The monomer–dimer gas on a three-dimensional net with coordination 4, 5 and 6

The infinite net has sites A, B, C and D in each cell (r₁,r₂,r₃). The bonds are A–B, A–D, A–D(1,0,0), A–D(0,0,−1), A–D(1,0,−1), B–C, B–C(1,0,0), B–C(0,0,−1), C–D, C–D(0,−1,0) and their translates, where a bare letter means cell 0. Dimers cover bonds, no two sharing a site, with activity z = 1. Bound the pressure p = lim (ln Z)/N per site.

Bounds are rounded outwards (lower ones down, upper ones up). Gaps and percentages come from the printed numbers.

By Heilmann–Lieb the matching polynomial's roots are real, with squares x ≤ 4(6 − 1) = 20. So p is the mean of g(x) = ½ ln(1 + x), whose derivatives alternate in sign. By Godsil, ⟨xᵏ⟩ counts closed walks of length 2k on the tree of self-avoiding paths.

From A, the paths of 1, 2, … steps number 5, 23, 92, 362, 1414, and the closed walks of 2, 4, … steps 5, 5² + 3 + 4×5 = 48, 5³ + 2×5×23 + 3² + 4×5² + 92 = 556, then 7018 and 93044.
From B, the paths of 1, 2, … steps number 4, 16, 68, 266, 1118, and the closed walks of 2, 4, … steps 4, 4² + 4×4 = 32, 4³ + 2×4×16 + 4×4² + 68 = 324, then 3706 and 45676.
From C, the paths of 1, 2, … steps number 5, 19, 76, 322, 1254, and the closed walks of 2, 4, … steps 5, 5² + 3×3 + 2×5 = 44, 5³ + 2×5×19 + 3×3² + 2×5² + 76 = 468, then 5514 and 69316.
From D, the paths of 1, 2, … steps number 6, 24, 100, 386, 1550, and the closed walks of 2, 4, … steps 6, 6² + 6×4 = 60, 6³ + 2×6×24 + 6×4² + 100 = 700, then 8826 and 116684.
With five rings of 4 bonds per cell, the mean first departs from that on the tree of all non-reversing paths at k = 4: 6276 − 8×5/4 = 6266.

For k = 0, 1, …, the moments mₖ = ⟨xᵏ⟩ begin 1, 5, 46, 512, 6266, 81180, 1092382, 15101364. The means of (20 − x)xᵏ begin 15, 54, 408, 3974, 44140, 531218.

A Gauss, Radau or Lobatto rule replaces the spectrum by a few weighted nodes with the same moments up to order K, fixing none, one or both ends of x's range as nodes. The others are the roots of a polynomial that is orthogonal under the weight which vanishes at those ends. The rule integrates a Hermite interpolant of g, whose remainder has one sign, so rules with a node at 0 give lower bounds and the others upper bounds.
K = 1: Lobatto gives (3/4) g(0) + (1/4) g(20), so p ≥ 0.380.
   Gauss gives g(5), so p ≤ 0.896.
K = 2: Radau gives (21/46) g(0) + (25/46) g(46/5), so p ≥ 0.631.
   Radau gives (75/82) g(18/5) + (7/82) g(20) ≈ 0.698 + 0.130, so p ≤ 0.828.
K = 3: Lobatto gives (267/680) g(0) + 0.5743 g(68/9) + (37/1120) g(20) ≈ 0 + 0.616 + 0.050, so p ≥ 0.666.
   Gauss, from the roots of 7x² − 94x + 148, gives 0.6752 g((47 − √1173)/7) + 0.3248 g((47 + √1173)/7) ≈ 0.350 + 0.412, so p ≤ 0.762.
K = 4: Radau, from the roots of 222x² − 3889x + 13046, gives 0.2923 g(0) + 0.4953 g(4.522) + 0.2124 g(13.00) ≈ 0 + 0.423 + 0.280, so p ≥ 0.703.
   Radau, from the roots of 534x² − 6263x + 8022, gives 0.6128 g(1.463) + 0.37403 g(10.265) + 0.01319 g(20) ≈ 0.2762 + 0.4529 + 0.0201, so p ≤ 0.750.
K = 5: Lobatto, from the roots of 12033x² − 190542x + 554111, gives 0.2646 g(0) + 0.4738 g(3.839) + 0.25626 g(11.996) + 0.005349 g(20) ≈ 0 + 0.3735 + 0.3286 + 0.0081, so p ≥ 0.710.
   Gauss, from the roots of 3813x³ − 82548x² + 435598x − 333038, gives 0.48754 g(0.91723) + 0.3648 g(6.869) + 0.1477 g(13.86) ≈ 0.1587 + 0.3763 + 0.1993, so p ≤ 0.735.
K = 6: Radau, from the roots of 166519x³ − 4273010x² + 30725631x − 53801192, gives 0.2133 g(0) + 0.4016 g(2.589) + 0.2764 g(8.655) + 0.1087 g(14.42) ≈ 0 + 0.2566 + 0.3134 + 0.1487, so p ≥ 0.718.
   Radau, from the roots of 2931861x³ − 58651530x² + 278398149x − 183659428, gives 0.45206 g(0.7842) + 0.36387 g(6.0783) + 0.18194 g(13.14) + 0.0021332 g(20) ≈ 0.1309 + 0.3561 + 0.2410 + 0.0032, so p ≤ 0.732.

Gaps are relative to the last row's midpoint, p ≈ 0.724, and some odd K are skipped.
K | p ≥ | p ≤ | gap/p
6 | 0.718 | 0.732 | 1.9%
7 | 0.7204 | 0.7272 | 0.94%
8 | 0.7226 | 0.7264 | 0.52%
10 | 0.7237 | 0.7250 | 0.18%
12 | 0.72412 | 0.72448 | 0.050%
These rules and 12 exact moments took 3 s. The Mayer series begins 5/2 − 23/2 + 256/3 − 3133/4 ≈ −706.9, with growing terms. At K = 8, knowing only x ≤ 40 gives p ≤ 0.7268, and having no ceiling p ≤ 0.7272, which multiply the gap by 1.1 and 1.2.

The covered share of the sites is ρ = ⟨zx/(1 + zx)⟩. Its derivatives in x alternate too, and the rules without the top node are Padé approximants. These are the first few.
ρ ≤ 5z/(1 + 5z) ≤ 0.8334
ρ ≥ 25z/(5 + 46z) ≥ 0.4901
ρ ≤ (35z + 148z²)/(7 + 94z + 148z²) ≤ 0.7350
ρ ≥ (1110z + 9233z²)/(222 + 3889z + 13046z²) ≥ 0.6028
ρ ≤ (19065z + 237342z² + 333038z³)/(3813 + 82548z + 435598z² + 333038z³) ≤ 0.6895
K = 12 gives 0.6583 ≤ ρ ≤ 0.6607. The Bethe approximation, which ignores rings, gives p ≈ 0.72353, and that lies 0.081% of p below the lower bound.